Local energies for hard-core bosons on a graph of seven sites and nine bonds

The bonds ⟨ij⟩ are 1–2, 2–3, 2–4, 3–5, 3–6, 3–7, 4–5, 4–6, 4–7. N bosons, at most one to a site, have H = Σ [V nᵢnⱼ − t(bᵢ†bⱼ + bⱼ†bᵢ)]. Enclose the lowest eigenvalue E₀ for
  (a) N = 3; t = 2; V = −1
  (b) N = 3; t = 1; V = 4

Bounds are rounded outwards (lower ones down, upper ones up). Percentages come from the rounded numbers as printed.

(a) No off-diagonal element is positive, so by Perron–Frobenius some ground state is nonnegative and has every symmetry. Up to the site permutations (5 6 7), (3 4) and (5 6), the amplitudes (with their weights) are ψ₁ on 1110000 (2), ψ₂ on 1100100 (3), ψ₃ on 1011000 (1), ψ₄ on 1010100 (6), ψ₅ on 1000110 (3), ψ₆ on 0111000 (1), ψ₇ on 0110100 (6), ψ₈ on 0100110 (3), ψ₉ on 0011100 (3), ψ₁₀ on 0010110 (6), ψ₁₁ on 0000111 (1). The weight w counts the configurations that share an amplitude. H is symmetric for the squared norm Σ wψ², and ⟨H⟩ = Σ wψ(Hψ)/Σ wψ². On the amplitudes, H acts as
  (Hψ)₁ = −2ψ₁ − 6ψ₂ − 2ψ₃
  (Hψ)₂ = −4ψ₁ − ψ₂ − 4ψ₄
  (Hψ)₃ = −4ψ₁ − 12ψ₄ − 2ψ₆
  (Hψ)₄ = −2ψ₂ − 2ψ₃ − ψ₄ − 4ψ₅ − 2ψ₇
  (Hψ)₅ = −8ψ₄ − 2ψ₈
  (Hψ)₆ = −2ψ₃ − 2ψ₆ − 12ψ₇
  (Hψ)₇ = −2ψ₄ − 2ψ₆ − 2ψ₇ − 4ψ₈ − 2ψ₉
  (Hψ)₈ = −2ψ₅ − 8ψ₇ − 4ψ₁₀
  (Hψ)₉ = −4ψ₇ − 2ψ₉ − 8ψ₁₀
  (Hψ)₁₀ = −2ψ₈ − 4ψ₉ − 2ψ₁₀ − 2ψ₁₁
  (Hψ)₁₁ = −12ψ₁₀
The row sums are −10, −9, −18, −11, −10, −16, −12, −14, −14, −10, −12, so E₀ ≥ −18 (Gershgorin).

For any positive ψ, the lowest level is a weighted average of the entry-by-entry ratios Hψ/ψ, as the overlap of ψ with that nonnegative ground state shows. So the least ratio is a lower bound (Barta), while ⟨H⟩ is an upper bound. ψ = (2, 2, 4, 3, 3, 4, 3, 3, 3, 2, 2) gives Hψ = (−24, −22, −52, −33, −30, −52, −38, −38, −34, −26, −24), with ratios of about −12, −11, −13, −11, −10, −13, −12.67, −12.67, −11.33, −13, −12. The least gives E₀ ≥ −13, and ⟨H⟩ = (−96 − 132 − 208 − 594 − 270 − 208 − 684 − 342 − 306 − 312 − 48)/(8 + 12 + 16 + 54 + 27 + 16 + 54 + 27 + 27 + 24 + 4) = −3200/269 ≤ −11.8959.

ψ = (7, 6, 14, 9, 8, 18, 13, 13, 13, 10, 10) gives Hψ = (−78, −70, −172, −107, −98, −220, −158, −160, −158, −118, −120), with ratios of about −11.14, −11.67, −12.29, −11.89, −12.25, −12.22, −12.15, −12.31, −12.15, −11.8, −12. The least gives E₀ ≥ −160/13 ≥ −12.3077, and ⟨H⟩ = (−1092 − 1260 − 2408 − 5778 − 2352 − 3960 − 12324 − 6240 − 6162 − 7080 − 1200)/(98 + 108 + 196 + 486 + 192 + 324 + 1014 + 507 + 507 + 600 + 100) ≤ −12.0658.

Hence −12.3077 ≤ E₀ ≤ −12.0658, a gap of 2.4% of the trial energy's depth below the best unsymmetrized configuration (at −2). Numerically (uncertified) E₀ ≈ −12.0740, so the lower bound has 97% of the slack.

(b) Now
  (Hψ)₁ = 8ψ₁ − 3ψ₂ − ψ₃
  (Hψ)₂ = −2ψ₁ + 4ψ₂ − 2ψ₄
  (Hψ)₃ = −2ψ₁ − 6ψ₄ − ψ₆
  (Hψ)₄ = −ψ₂ − ψ₃ + 4ψ₄ − 2ψ₅ − ψ₇
  (Hψ)₅ = −4ψ₄ − ψ₈
  (Hψ)₆ = −ψ₃ + 8ψ₆ − 6ψ₇
  (Hψ)₇ = −ψ₄ − ψ₆ + 8ψ₇ − 2ψ₈ − ψ₉
  (Hψ)₈ = −ψ₅ − 4ψ₇ − 2ψ₁₀
  (Hψ)₉ = −2ψ₇ + 8ψ₉ − 4ψ₁₀
  (Hψ)₁₀ = −ψ₈ − 2ψ₉ + 8ψ₁₀ − ψ₁₁
  (Hψ)₁₁ = −6ψ₁₀
The row sums are 4, 0, −9, −1, −5, 1, 3, −7, 2, 4, −6, so E₀ ≥ −9.

ψ = (1, 1, 5, 2, 4, 1, 1, 3, 1, 1, 2) gives Hψ = (0, −2, −15, −7, −11, −3, −2, −10, 2, 1, −6), with ratios of about 0, −2, −3, −3.5, −2.75, −3, −2, −3.33, 2, 1, −3. The least gives E₀ ≥ −7/2 = −3.5, and ⟨H⟩ = (−6 − 75 − 84 − 132 − 3 − 12 − 90 + 6 + 6 − 12)/(2 + 3 + 25 + 24 + 48 + 1 + 6 + 27 + 3 + 6 + 4) = −402/149 ≤ −2.6979.

ψ = (3, 3, 17, 7, 13, 4, 3, 10, 2, 2, 4) gives Hψ = (−2, −8, −52, −21, −38, −3, −9, −29, 2, −2, −12), with ratios of about −0.67, −2.67, −3.06, −3, −2.92, −0.75, −3, −2.9, 1, −1, −3. The least gives E₀ ≥ −52/17 ≥ −3.0589, and ⟨H⟩ = (−12 − 72 − 884 − 882 − 1482 − 12 − 162 − 870 + 12 − 24 − 48)/(18 + 27 + 289 + 294 + 507 + 16 + 54 + 300 + 12 + 24 + 16) = −4436/1557 ≤ −2.8490.

Hence −3.0589 ≤ E₀ ≤ −2.8490, a gap of 7.4% of the trial energy's depth below the best unsymmetrized configuration (at 0). Numerically E₀ ≈ −2.8865, so the lower bound has 82% of the slack.